Grand potential of free fermions on a three-dimensional net with coordination 2 and 6 at T = 1

The infinite net has sites A, B, C and D in each cell (r₁,r₂,r₃). The bonds are A–B, A–D(−1,0,0), B–B(0,1,0), B–B(0,0,1), B–C, C–C(0,1,0), C–C(0,0,1), C–D, D–D(0,1,0), D–D(0,0,1) and their translates, where a bare letter means cell 0. Spinless fermions hop with the one-particle matrix h, whose elements are −1 on every bond, at zero chemical potential. With Boltzmann's constant 1, bound W = −T ln 2 − Ω, where Ω is the grand potential per site.

Bounds are rounded outwards (lower ones down, upper ones up), and the gaps between them come from the printed numbers.

Over h's eigenvalues ε, Ω = ⟨ε⟩/2 − T⟨ln 2cosh(ε/2T)⟩. So W is the mean of g(x) = ln cosh((1/2)√x) over the spectrum of x = h². As a sum of T ln(1 + x/ν²) over Matsubara frequencies ν, g has derivatives of alternating sign. The largest absolute row sum of h is 6, so x ≤ 36.

Summing the squares in a row of hᵏ gives the diagonal of h²ᵏ.
At A, h²: 2×1² = 2; h⁴: 2² + 10×1² = 14; h⁶: 2×7² + 20×2² + 10×1² = 188; h⁸: 10×16² + 14² + 8×6² + 4×4² + 32×3² + 4×2² + 10×1² = 3422.
At B and D, h²: 6×1² = 6; h⁴: 6² + 8×2² + 10×1² = 78; h⁶: 15² + 4×14² + 7² + 4×6² + 16×3² + 8×2² + 10×1² = 1388; h⁸: 78² + 4×47² + 4×42² + 28² + 4×25² + 5×16² + 12×12² + 12×6² + 12×4² + 20×3² + 10×1² = 29082.
At C, h²: 6×1² = 6; h⁴: 6² + 12×2² + 6×1² = 90; h⁶: 6×15² + 8×6² + 16×3² + 8×2² + 6×1² = 1820; h⁸: 90² + 4×48² + 8×47² + 4×28² + 2×16² + 16×12² + 12×6² + 16×4² + 16×3² + 6×1² = 41778.

For k = 0, 1, …, the moments mₖ = ⟨xᵏ⟩ begin 1, 5, 65, 1196, 25841, 610110, 15220184, 393947720. The means of (36 − x)xᵏ begin 31, 115, 1144, 17215, 320166, 6743776.

A Gauss, Radau or Lobatto rule replaces the spectrum by a few weighted nodes with the same moments up to order K, fixing none, one or both ends of x's range as nodes. The others are the roots of a polynomial that is orthogonal under the weight which vanishes at those ends. The rule integrates a Hermite interpolant of g, whose remainder has one sign, so rules with a node at 0 give lower bounds and the others upper bounds.
K = 1: Lobatto gives (31/36) g(0) + (5/36) g(36), so W ≥ 0.320.
   Gauss gives g(5), so W ≤ 0.527.
K = 2: Radau gives (8/13) g(0) + (5/13) g(13), so W ≥ 0.437.
   Radau gives (961/1001) g(115/31) + (40/1001) g(36) ≈ 0.390 + 0.092, so W ≤ 0.482.
K = 3: Lobatto gives 0.5400 g(0) + 0.4437 g(1144/115) + 0.01627 g(36) ≈ 0 + 0.4107 + 0.0376, so W ≥ 0.448.
   Gauss, from the roots of 40x² − 871x + 1755, gives 0.84068 g(2.2467) + 0.1593 g(19.53) ≈ 0.2168 + 0.2435, so W ≤ 0.461.
K = 4: Radau, from the roots of 585x² − 17155x + 83083, gives 0.4253 g(0) + 0.48796 g(6.1205) + 0.08677 g(23.20) ≈ 0 + 0.3048 + 0.1495, so W ≥ 0.4543.
   Radau, from the roots of 7413x² − 134035x + 223663, gives 0.79108 g(1.860) + 0.201865 g(16.2210) + 0.0070586 g(36) ≈ 0.1712 + 0.2702 + 0.0163, so W ≤ 0.4577.
K = 5: Lobatto, from the roots of 60999x² − 1556830x + 6355789, gives 0.3836 g(0) + 0.49868 g(5.1027) + 0.11434 g(20.420) + 0.003349 g(36) ≈ 0 + 0.26713 + 0.18033 + 0.00773, so W ≥ 0.45519.
   Gauss, from the roots of 105999x³ − 3995869x² + 34378894x − 38937789, gives 0.693875 g(1.33135) + 0.25379 g(10.787) + 0.052332 g(25.579) ≈ 0.109585 + 0.250189 + 0.096394, so W ≤ 0.45617.

Gaps are relative to the last row's midpoint, W ≈ 0.456, and some odd K are skipped.
K | W ≥ | W ≤ | gap/W
6 | 0.45568 | 0.45597 | 0.064%
7 | 0.455742 | 0.455828 | 0.019%
8 | 0.455783 | 0.455810 | 0.0059%
10 | 0.4557937 | 0.4557963 | 0.00057%
12 | 0.45579474 | 0.45579500 | 5.7×10⁻⁵%
These rules and 14 exact moments took 0.5 s. The high-temperature series begins 5/8 − 65/192 + 299/720 − 439297/645120 ≈ 0.02078, with growing terms from the second on. Over a range of T, K = 8 gives:
T | W ≥ | W ≤
4 | 0.151328 | 0.151329
2 | 0.279521 | 0.279522
1 | 0.455783 | 0.455810
1/2 | 0.6288 | 0.6308
1/4 | 0.749 | 0.765

Now reverse the hopping's sign on the B–C and D–D(0,1,0) bonds.
At A, h²: 2×1² = 2; h⁴: 2² + 10×1² = 14; h⁶: 2×7² + 16×2² + 10×1² = 172.
At B, h²: 6×1² = 6; h⁴: 6² + 8×2² + 10×1² = 78; h⁶: 15² + 4×14² + 7² + 4×6² + 14×3² + 6×2² + 12×1² = 1364.
At C, h²: 6×1² = 6; h⁴: 6² + 10×2² + 6×1² = 82; h⁶: 3×15² + 2×13² + 11² + 4×6² + 14×3² + 6×2² + 8×1² = 1436.
At D, h²: 6×1² = 6; h⁴: 6² + 6×2² + 10×1² = 70; h⁶: 2×14² + 2×12² + 11² + 7² + 12×3² + 6×2² + 14×1² = 996.
The moments become 1, 5, 61, 992, 18521, 375850, …, first differing at m₂. With the same K for both models, it takes K = 4 to prove that this lowers Ω, by W ≥ 0.45774 against the old bound to more digits, W ≤ 0.45768.